Bazley's bounds for two electrons on a 3-sphere, with truncated Coulomb repulsion

Two electrons on the surface of a 3-sphere in ℝ⁴ have H = −½(∇₁² + ∇₂²) + V, with V = 8/(1 + r) along the chord r, for unit radius. E is the lowest level of symmetry ¹S, whose states are functions of r alone.

Bounds are rounded outwards (lower ones down, upper ones up). Gaps come from the printed numbers.

Write the state as f(r) times the free state with orbital momenta 0 and 0. On f, H = K + V, and means ⟨…⟩ have the weight r²(4 − r²)^(1/2) on [0, 2]. Here Krᵏ = ¼k(k + 4) rᵏ − k(k + 1) rᵏ⁻², so Kr² = −6 + 3r² and Kr⁴ = −20r² + 8r⁴. ⟨Krᵏ⟩ = 0 and ⟨r⟩ = μ = (64/15)/π ≈ 1.358122 give ⟨r²⟩ = 2, ⟨r³⟩ = (16/7)μ, ⟨r⁴⟩ = 5, ⟨r⁵⟩ = (128/21)μ, ⟨r⁶⟩ = 14, ⟨r⁷⟩ = (4096/231)μ, ⟨r⁸⟩ = 42 and ⟨r⁹⟩ = (163840/3003)μ.

K has eigenfunctions f₀ = 1, f₁ = 1 − (1/2)r² and f₂ = 1 − (4/3)r² + (1/3)r⁴, at 0, 3 and 8, and ⟨f₁²⟩ = ⟨1 − r² + (1/4)r⁴⟩ = 1 − 2 + 5/4 = 1/4 and ⟨f₂²⟩ = ⟨1 − (8/3)r² + (22/9)r⁴ − (8/9)r⁶ + (1/9)r⁸⟩ = 1 − 16/3 + 110/9 − 112/9 + 14/3 = 1/9. If P projects on the first n, Schwarz's inequality gives Bazley's V ≥ P(PV⁻¹P)⁻¹P. K plus this smaller operator is an n × n matrix with all other levels untouched, so its levels are lower bounds. V⁻¹ = (1 + r)/8 needs
⟨f₀|1 + r|f₀⟩ = ⟨1 + r⟩ = 1 + μ
⟨f₀|1 + r|f₁⟩ = ⟨1 + r − (1/2)r² − (1/2)r³⟩ = 1 + μ − 1 − (8/7)μ = −(1/7)μ
⟨f₁|1 + r|f₁⟩ = ⟨1 + r − r² − r³ + (1/4)r⁴ + (1/4)r⁵⟩ = 1/4 + (5/21)μ
⟨f₀|1 + r|f₂⟩ = ⟨1 + r − (4/3)r² − (4/3)r³ + (1/3)r⁴ + (1/3)r⁵⟩ = −(1/63)μ
⟨f₁|1 + r|f₂⟩ = ⟨1 + r − (11/6)r² − (11/6)r³ + r⁴ + r⁵ − (1/6)r⁶ − (1/6)r⁷⟩ = −(5/99)μ
⟨f₂|1 + r|f₂⟩ = ⟨1 + r − (8/3)r² − (8/3)r³ + (22/9)r⁴ + (22/9)r⁵ − (8/9)r⁶ − (8/9)r⁷ + (1/9)r⁸ + (1/9)r⁹⟩ = 1/9 + (15/143)μ.
Normalized, V⁻¹ ≈ [[0.2948, −0.04850, −0.008084], [−0.04850, 0.2867, −0.05144], [−0.008084, −0.05144, 0.2853]], which is inverted before rounding.
n = 1 gives the level 8/(1 + μ) ≈ 3.393, but f₁ stays at 3, so only E ≥ 3.
For n = 2, inverting and adding K gives [[3.48969, 0.59043], [0.59043, 6.58809]], with lowest eigenvalue 5.03889 − √(1.5492² + 0.59043²) ≈ 3.381 < 8, so E ≥ 3.380.
For n = 3, inverting and adding K gives [[3.5022, 0.6308, 0.2130], [0.6308, 6.7185, 0.6884], [0.2130, 0.6884, 11.6357]], with lowest eigenvalue 3.382 < 15, so E ≥ 3.382.

Rayleigh–Ritz in the same functions gives upper bounds. Here are the bounds on E, with gaps relative to V's shift of this level, about 3.38.
n | lower | upper | gap
1 | 3.000 | 3.507 | 15%
2 | 3.3809 | 3.3840 | 0.092%
4 | 3.38243 | 3.38273 | 0.0089%
8 | 3.382660 | 3.382679 | 0.00056%
16 | 3.38267637 | 3.38267711 | 2.2×10⁻⁵%
32 | 3.382677068 | 3.382677094 | 7.7×10⁻⁷%
Inner projections and Rayleigh–Ritz on 8 powers of r, odd ones included (40 ms), give 3.3826770874 ≤ E ≤ 3.3826770935.